Delsarte–Yudin and Cohn–Woo three-point bounds for 19 axes on ℝP⁸ with the Gaussian core exp(−2r²)

N = 19 undirected axes in ℝ⁹ act as classical particles. Two at an angle θ have the distance r = sin θ. The energy E sums exp(−2r²) over all 171 pairs, and E₀ is its minimum.

Bounds are rounded outwards (lower ones down, upper ones up). The percentages that pairs and triples leave or close come from the printed bounds.

With t = cos²θ, a pair has f(t) = exp(2t − 2). The zonal polynomials of ℝP⁸ are P₁ = (9t − 1)/8, P₂ = (143t² − 66t + 3)/80, P₃ = (221t³ − 195t² + 39t − 1)/64, P₄ = (969t⁴ − 1292t³ + 510t² − 60t + 1)/128, … By the addition theorem, each structure factor S_k = 1 + (2/19) Σ_pairs P_k(t) is a sum of squares. For h = Σ c_k P_k,
E = 180.5 c₀ − 9.5 h(1) + Σ_pairs (f − h) + 9.5 Σ_(k≥1) c_k S_k,
so E₀ ≥ 180.5 c₀ − 9.5 h(1) if h ≤ f and c₁, c₂, … ≥ 0.

Where should h touch f? The uniform moments are ⟨t^j⟩ = 1/9, 1/33, … If S₁ to S_m vanished, a particle's 18 partners would have Σ t^j = 19⟨t^j⟩ − 1 = 10/9, −14/33, … up to j = m. Rule m, the Gauss or Radau quadrature for these sums, puts w partners at each root t of a polynomial. As f's derivatives are nonnegative, its Hermite interpolant there is an h ≤ f. Each has c_k ≥ 0, and proves E₀ ≥ 9.5 Σ w f. The last column is the rule's own 1 + Σ w P_(m+1)(t), which no real configuration can make negative. All entries are calculated from the unrounded t and w.
m | polynomial | t (w) | f(t) | lower bound | S_(m+1)
1 | 81t − 5 | 0.062 (18) | 0.1531 | 26.1832 | 0.88
At m = 2, the rule has a root outside (0, 1). Rule 1 has S₃ = 1.2, S₄ = 0.85, S₅ = 1.1, S₆ = 0.96, S₇ = 1.0, and nothing negative up to k = 12, so by duality those degrees add nothing.

The tangent at t = 0.06 is, to 6 decimals,
h = 0.15259 + 0.30518(t − 0.06)
= 0.134279 + 0.30518t
= 0.168188 + 0.271271 P₁.
Here f − h = (t − 0.06)² f⁽²⁾(ξ)/2 ≥ 0, h(1) = 0.43946 and E₀ ≥ 26.183.

Rule 1 needs equiangular axes with Σ_z (x·z)(z·y) = (19/9) x·y. Among the 17 triangles on a pair, positive minus negative products of cosines would number (1/9)/√t = 0.4472, so 8.7236 would be positive, which isn't an integer. About one particle, each of its partners would see others at azimuthal cosines 0.199 (×8.724), −0.331 (×8.276), so (from the unrounded values) their structure factors on S⁷ would start 0, 0, 1.1, 0.83, 1.12, 1.24.

For three distinct particles x, y, z let u = x·y, v = x·z, p = y·z − uv and q = (1 − u²)(1 − v²). The zonal polynomials of the azimuths about x become Q₀ = 1, Q₁ = p, Q₂ = (8p² − q)/7, Q₃ = (10p³ − 3pq)/7, Q₄ = (40p⁴ − 20p²q + q²)/21, Q₅ = (56p⁵ − 40p³q + 5pq²)/21, … Averaged over triples, for i, j of the parity of k, M_k[i, j] = 17⟨u^i v^j Q_k⟩ + ⟨u^(i+j) (1 − u²)^k⟩ is positive semidefinite, by the same addition theorem, and the Gram determinant requires q ≥ p². A semidefinite program adds this up to total degree D, and interval arithmetic verifies its bound (D = 20 lost precision and is left out).
D | moments | nearest shells t (w) with w > 0.06, uncertified | lower bound | seconds
8 | 14 | 0.06 (18) | no gain | 0.3
12 | 33 | 0.06 (18) | no gain | 0.4
16 | 63 | 0.06 (18) | no gain | 1.4

The best of 1000 numerical descents has, numerically, 10 kinds of site, with t from 0.007 to 0.105. Its verified energy gives 26.1832 ≤ E₀ ≤ 26.2096. Random positions average 30.153, so the correlation energy (the amount that the upper bound saves) is 3.943. Pairs alone leave 0.67% of the correlation energy. Triples close 0% of that at D = 8, 0% at D = 12 and 0% at D = 16, leaving 0.67%.